Casimir inequalities for a spin-½ Heisenberg strip with five sites, one square and four pentagons per cell

Each cell n ∈ ℤ has spins aₙ, bₙ, cₙ, dₙ and fₙ of length ½ (ħ = 1), and

H = Σₙ [aₙ·bₙ + aₙ·cₙ + fₙ·bₙ₊₁ + bₙ·fₙ + cₙ·aₙ₊₁ + cₙ·dₙ + dₙ·fₙ + 2 fₙ·cₙ₊₁].

Bound the ground-state energy per cell, e, in exact rationals by adding angular momenta.

Bounds and percentage ranges are rounded outwards (lower ends down, upper ends up), but a fraction's decimal after ≈ is rounded to the nearest. The gap and percentages come from the printed bounds.

Averaged over n, let x = ⟨aₙ·bₙ⟩, y = ⟨aₙ·cₙ + fₙ·bₙ₊₁⟩/2, z = ⟨bₙ·fₙ + cₙ·aₙ₊₁⟩/2, u = ⟨cₙ·dₙ + dₙ·fₙ⟩/2 and v = ⟨fₙ·cₙ₊₁⟩, so that e = x + 2y + 2z + 2u + 2v. A block here is two groups of spins, with one coupling inside each and one between them. The pairs in a group of total length A add up to [A(A + 1) − Σs(s + 1)]/2, and groups of lengths A ≥ B have a scalar product in [−B(A + 1), AB]. A block's lowest level, averaged over its images under the lattice's symmetries, is a linear inequality on the means, and a linear program combines these.

Single bonds give x ≥ −3/4, y ≥ −3/4, z ≥ −3/4, u ≥ −3/4 and v ≥ −3/4, so e ≥ −3/4 − 3/2 − 3/2 − 3/2 − 3/2 = −27/4 = −6.75.

Blocks of three spins:
- a₁·(b₁ + c₁) ≥ −½×(1 + 1), so x + y ≥ −1 (the last optimum had −3/2).
- b₁·(a₁ + f₁) ≥ −½×(1 + 1), so x + z ≥ −1 (was −3/2).
- c₂·(f₁ + a₂) ≥ −½×(1 + 1), so y + v ≥ −1 (was −3/2).
- f₁·(b₁ + d₁) ≥ −½×(1 + 1), so z + u ≥ −1 (was −3/2).
- f₁·(d₁ + c₂) ≥ −½×(1 + 1), so u + v ≥ −1 (was −3/2).
Then e = (1/2)(x + y) + (1/2)(x + z) + (3/2)(y + v) + (3/2)(z + u) + (1/2)(u + v) ≥ −1/2 − 1/2 − 3/2 − 3/2 − 1/2 = −9/2 = −4.5. An optimal point is x = −1/2, y = −1/2, z = −1/2, u = −1/2, v = −1/2.

Blocks of four spins:
- a₂·(c₁ + b₂ + c₂) ≥ −½×(3/2 + 1), so x + y + z ≥ −5/4 (was −3/2).
- f₁·(d₁ + b₂ + c₂) ≥ −½×(3/2 + 1), so y + u + v ≥ −5/4 (was −3/2).
- f₁·(b₁ + d₁ + c₂) ≥ −½×(3/2 + 1), so z + u + v ≥ −5/4 (was −3/2).
Then e = (x + y + z) + (y + u + v) + (z + u + v) ≥ −5/4 − 5/4 − 5/4 = −15/4 = −3.75. An optimal point is x = −1/2, y = −3/8, z = −3/8, u = −1/2, v = −3/8. Such blocks of five or six gain nothing in x, y, z, u and v alone.

Bring in the uncoupled p = ⟨bₙ·dₙ + dₙ·aₙ₊₁⟩/2, q = ⟨dₙ·cₙ₊₁ + fₙ·dₙ₊₁⟩/2 and r = ⟨bₙ·cₙ₊₁ + fₙ·aₙ₊₂⟩/2, which must cancel in the end:
- With a₂ + c₂ of length 0 or 1, −2 d₁·(a₂ + c₂) + a₂·c₂ is at least 0 − 3/4 = −3/4 or −1 + 1/4 = −3/4, so y − 2p − 2q ≥ −3/4.
- With b₁ + d₁ + c₂ of length ½ or 3/2, 3 f₁·(b₁ + d₁ + c₂) + b₁·d₁ + b₁·c₂ + d₁·c₂ is at least −9/4 − 3/4 = −3 or −15/4 + 3/4 = −3, so 3z + 3u + 3v + p + q + r ≥ −3.
- (d₁ + f₁ + c₂)² ≥ 3/4 (spin ½ or more) puts its three pairs' sum at or above (3/4 − 3×3/4)/2, so u + v + q ≥ −3/4.
- With b₁ + d₁ of length 0 or 1, −2 c₂·(b₁ + d₁) + b₁·d₁ is at least 0 − 3/4 = −3/4 or −1 + 1/4 = −3/4, so p − 2q − 2r ≥ −3/4.
- b₁·c₂ ≤ ½×½, so r ≤ 1/4.
Then e = (x + y + z) + (4/5)(y + u + v) + (1/5)(y − 2p − 2q) + (1/3)(3z + 3u + 3v + p + q + r) + (1/5)(u + v + q) + (1/15)(p − 2q − 2r) − (1/5)r ≥ −5/4 − 1 − 3/20 − 1 − 3/20 − 1/20 − 1/20 = −73/20 = −3.65. An optimal point is x = −13/20, y = −7/20, z = −1/4, u = −1/2, v = −2/5, p = 1/20, q = 3/20, r = 1/4.

All two-group blocks of up to six among seven consecutive spins (ordered a₁, b₁, c₁, d₁, f₁, a₂, …), with 18 unknowns, give e ≥ −41/12 ≈ −3.4167 from 5 inequalities, a separate certificate that is not printed. The uncoupled p, q and r were picked with hindsight, by trying subsets of the means in this program's certificate.

From above, take products of blocks in which two groups at full length are coupled to their least total spin. The projection theorem gives the moments, and a bond between blocks has their product. Periods of 1 and 2 cells were searched.
- Single spins, repeated every cell: point a₁, d₁, f₁ up and b₁, c₁ down. Then x = −1/4, y = −1/4, z = −1/4, u = (−1/4 + 1/4)/2 = 0 and v = −1/4, so e ≤ −7/4 = −1.75.
- Pairs, repeated every cell: couple a₁ with b₁ to a singlet, so that ⟨a₁·b₁⟩ = −3/4; likewise f₁ with c₂; point d₁ up. Then x = −3/4, y = 0, z = 0, u = 0 and v = −3/4, so e ≤ −9/4 = −2.25.
- Up to five spins, repeated every two cells: couple a₁ with b₁ to a singlet, so that ⟨a₁·b₁⟩ = −3/4; couple f₁ + a₂ (spin 1) with b₂ + c₂ (spin 1) to a singlet, so that, for example, ⟨f₁·b₂⟩ = −1/2; likewise d₂ + c₃ with f₂ + d₃. Then x = (−3/4 − 1/2)/2 = −5/8, y = (2×0 − 2×1/2)/4 = −1/4, z = 0, u = (−2×1/2 + 2×0)/4 = −1/4 and v = −1/2, so e ≤ −21/8 = −2.625.

Numerically, weighted clusters of 13 spins certify e ≥ −3.051 (0.5 s for the best cluster tried), and a matrix-product state of bond dimension 32 certifies e ≤ −2.967 (1 s). The gap between the rational bounds −41/12 (from all two-group blocks) and −21/8 is 0.792, about 27% of |e| ≈ 2.967. By the numerical bounds, the rational lower bound's own error is 46 to 57% of that gap.

The matrix-product state has x = −0.594, y = −0.285, z = −0.138, u = −0.234, v = −0.530, p = −0.038, q = 0.142 and r = 0.097 (uncertified). Its excess over −73/20 is the sum of each inequality's slack times its multiplier:

inequality | slack | multiplier | product
x + y + z ≥ −5/4 | 0.233 | 1 | 0.233
y + u + v ≥ −5/4 | 0.201 | 4/5 | 0.161
y − 2p − 2q ≥ −3/4 | 0.257 | 1/5 | 0.051
3z + 3u + 3v + p + q + r ≥ −3 | 0.495 | 1/3 | 0.165
u + v + q ≥ −3/4 | 0.128 | 1/5 | 0.026
p − 2q − 2r ≥ −3/4 | 0.234 | 1/15 | 0.016
r ≤ 1/4 | 0.153 | 1/5 | 0.031

These products, from the rounded means, add up to 0.683.

With coupling J on the v bonds, e = x + 2y + 2z + 2u + Jv. Keep to coupled pairs. Other blocks then matter too:
- d₁·(c₁ + f₁) ≥ −½×(1 + 1), so u ≥ −1/2.
- c₁·(a₁ + d₁ + a₂) ≥ −½×(3/2 + 1), so y + z + u ≥ −5/4.
- f₁·(b₁ + d₁ + b₂ + c₂) ≥ −½×(2 + 1), so y + z + u + v ≥ −3/2.

J | optimal x, y, z, u, v | e ≥
0 to 1 | −1/2, −1/4, −1/2, −1/2, −1/4 | −3 − (1/4)J
1 to 2 | −3/4, −1/4, −1/4, −1/2, −1/2 | −11/4 − (1/2)J
2 to 4 | −3/4, −1/4, −1/4, −1/4, −3/4 | −9/4 − (3/4)J